A moment bootstrap for the Kondo–Heisenberg model on the chain at n = 2/5

Spin-½ electrons move on an infinite one-dimensional lattice. Each site i also has a localized spin ½, labelled i′. The bonds are j–(j+1). Each site has two bonds.

  H = Σ_bonds [−t T_ij + J′ S_i′·S_j′] + Σ_sites J_K S_i·S_i′,

with T_ij = Σ_σ (c†_iσ c_jσ + h.c.), n_i = n_i↑ + n_i↓ and S_i the spin at i. Here t = 1, J′ = 1 and J_K = 2. There are n = 2/5 electrons per site, and e is the ground-state energy per site. Which families of operators raise the lower bound on e most?

Bounds on e are rounded outwards (lower ones down, upper ones up). Gaps and percentages come from the rounded bounds.

For any operators O_a, the matrix ⟨O_a† O_b⟩ is positive semidefinite. The expectation values (moments) of a ground state averaged over the symmetries of H obey this. So the least energy of all symmetric moments that do, and that have the given density, is a lower bound, which a sum of squares certifies. The equation of motion
  [c_1↑, H] = −[c_0↑ + c_2↑] + (S_1′·σ c_1)↑
suggests which O to try, with σ the Pauli matrices.

Positive density matrices on single bonds, kept throughout, give e ≥ −1.6218. At that optimum the amplitudes g = ⟨c†_i↑ c_j↑⟩ around the unprimed orbital of a site have Σg² = 2 × 0.1835² ≈ 0.067, within Pauli's limit ⟨n↑⟩(1 − ⟨n↑⟩) = 0.200 × 0.800 ≈ 0.160. Operators are taken from windows: those of radius 0 to 6, counted in bonds, around the site 0 hold 1, 3, 5, 7, 9, 11 and 13 sites. Taking as O every c_i and c†_i in the largest window gains nothing at this precision. That optimum has Σg² = 2 × 0.1835² ≈ 0.067. The orbital is empty, spin up, spin down or doubly occupied with probabilities 0.684, 0.116, 0.116 and 0.084, for which Cauchy–Schwarz allows 0.116(√0.684 + √0.084)² ≈ 0.145. Adding b_iσ = (2n_i,−σ − 1)c_iσ and S_i′ c_i gives −1.5752. With windows of radius 0, 1, 2, 3, 5 and 6 this bound is −1.6218, −1.6217, −1.6095, −1.5840, −1.5775 and −1.5752.

Upper bounds come from trial states. Uncorrelated sites, filled at random so as to minimize just the on-site terms, have energy −0.6. A Fermi sea among frozen local spins (hardly any net spin) gives e ≤ −1.0247. Matrix-product states of bond dimension 16, 40 and 100 give e ≤ −1.2790, −1.2948 and −1.2976. A gap is the distance from a lower bound to −1.2976, relative to the energy −0.6 + 1.2976 = 0.6976 gained over the uncorrelated sites.

Each round now tries every remaining family and keeps the best. One-site operators fill the window of radius 5, and the others that of radius 4, which has 8 bonds. Here a pair i, j is a bond; a triple i, j, k is any three connected sites; l is two bonds from i; ñ_i = n_i − 1. Adjoints and all spin components are included, and an index may be primed. The 3-site ρ is the density matrix of the sites 0 1 2. A ground state also has ⟨[H, O]⟩ = 0, which is tried for number-conserving O of low degree whose equation needs no new moments. Each entry is the rise of the rounded lower bound, in percent of the distance 0.2776 from −1.5752 to the upper bound, and 0 stands for anything under 0.05.
family | new moments at first | round 1 | round 2 | round 3
{n_i, n_i², S_i S_i′, S_i, c†_i c_j} | 174 | 0.1 | 0.4 | 0.1
{c_i c_i, c_i c_j} | 31 | 0 | 0 | 0
ñ_i c_j | 76 | 0.4 | 1.3 | 0.6
S_i c_j | 278 | 13.9 | 1.5 | kept
c†_i c_j c_j | 76 | 0 | 0.2 | 0.1
S_i S_j | 193 | 40.6 | 0 | 0
ñ_i ñ_j | 8 | 0 | 0 | 0
{c†_i b_j, b†_i b_j} | 155 | 0 | 0 | 0
ñ_i b_j | 76 | 0.3 | 1.3 | 0.6
c†_i c_j c_k | 332 | 0 | 1.3 | 0.4
c†_i c_l | 26 | 0 | 0 | 0
S_i c_l | 258 | 0.9 | 0.6 | 0.9
3-site ρ | 717 | 73.9 | kept | kept
⟨[H, O]⟩ = 0 | 0 | no equations | 0 | 0.1
Once 3-site ρ is in, the gain from c†_i c_j c_k grows from 0% to 1.3%. Once 3-site ρ is in, the gain from ñ_i b_j grows from 0.3% to 1.3%. Most of what S_i S_j offered in round 1 is also supplied by 3-site ρ. Most of what S_i c_j offered in round 1 is also supplied by 3-site ρ.

In the ladder each row adds to those above it. The last columns are some uncertified means at one optimum. Sums and limits use their unrounded values.
added | moments | largest matrix | seconds for this solve alone | lower bound | gap | S_i·S_i′ | T_ij | S_i′·S_j′ | Σg² | its Cauchy–Schwarz limit
bonds only | 36 | 10 | <0.1 | −1.6218 | 46% | −0.085 | 0.734 | −0.718 | 0.067 | 0.145
c_i | 47 | 13 | <0.1 | −1.6218 | 46% | −0.085 | 0.734 | −0.718 | 0.067 | 0.145
{b_i, S_i′ c_i} | 113 | 39 | <0.1 | −1.5752 | 40% | −0.083 | 0.692 | −0.717 | 0.060 | 0.160
3-site ρ | 830 | 56 | 4 | −1.3701 | 10% | −0.133 | 0.667 | −0.438 | 0.056 | 0.152
S_i c_j | 1078 | 71 | 9 | −1.3658 | 9.8% | −0.129 | 0.664 | −0.443 | 0.055 | 0.156
S_i c_l | 1488 | 99 | 8 | −1.3634 | 9.4% | −0.127 | 0.665 | −0.445 | 0.055 | 0.156
A spin with two neighbours has Σ_j S_i·S_j ≥ −1. In the row 'c_i', the unprimed orbital of a site holds a spin with probability 0.232, which allows −0.232, yet the sum is −0.284. The later rows respect this to 0.01 on that orbital.

From the bound −1.3634 after round 3, leaving out 3-site ρ costs 0.1495; c_i costs 0.0291; {b_i, S_i′ c_i} costs 0.0107; S_i c_j costs 0.0051; S_i c_l costs 0.0024.

The gap 0.0658 of the best bound splits among the terms of H by the difference of their uncertified means:
term | coefficient per site | mean in the bound | in the best trial state | part of the gap
S_i·S_i′ | 2 | −0.1268 | −0.1272 | −0.0008
T_ij | −1 | 0.6651 | 0.6499 | 0.0152
S_i′·S_j′ | 1 | −0.4446 | −0.3933 | 0.0513
These approximate parts add up to 0.0657.

Result: −1.3634 ≤ e ≤ −1.2976, a gap of 9.4%. The best mean-field energy found, −1.0247, is too high by 0.2729 to 0.3387.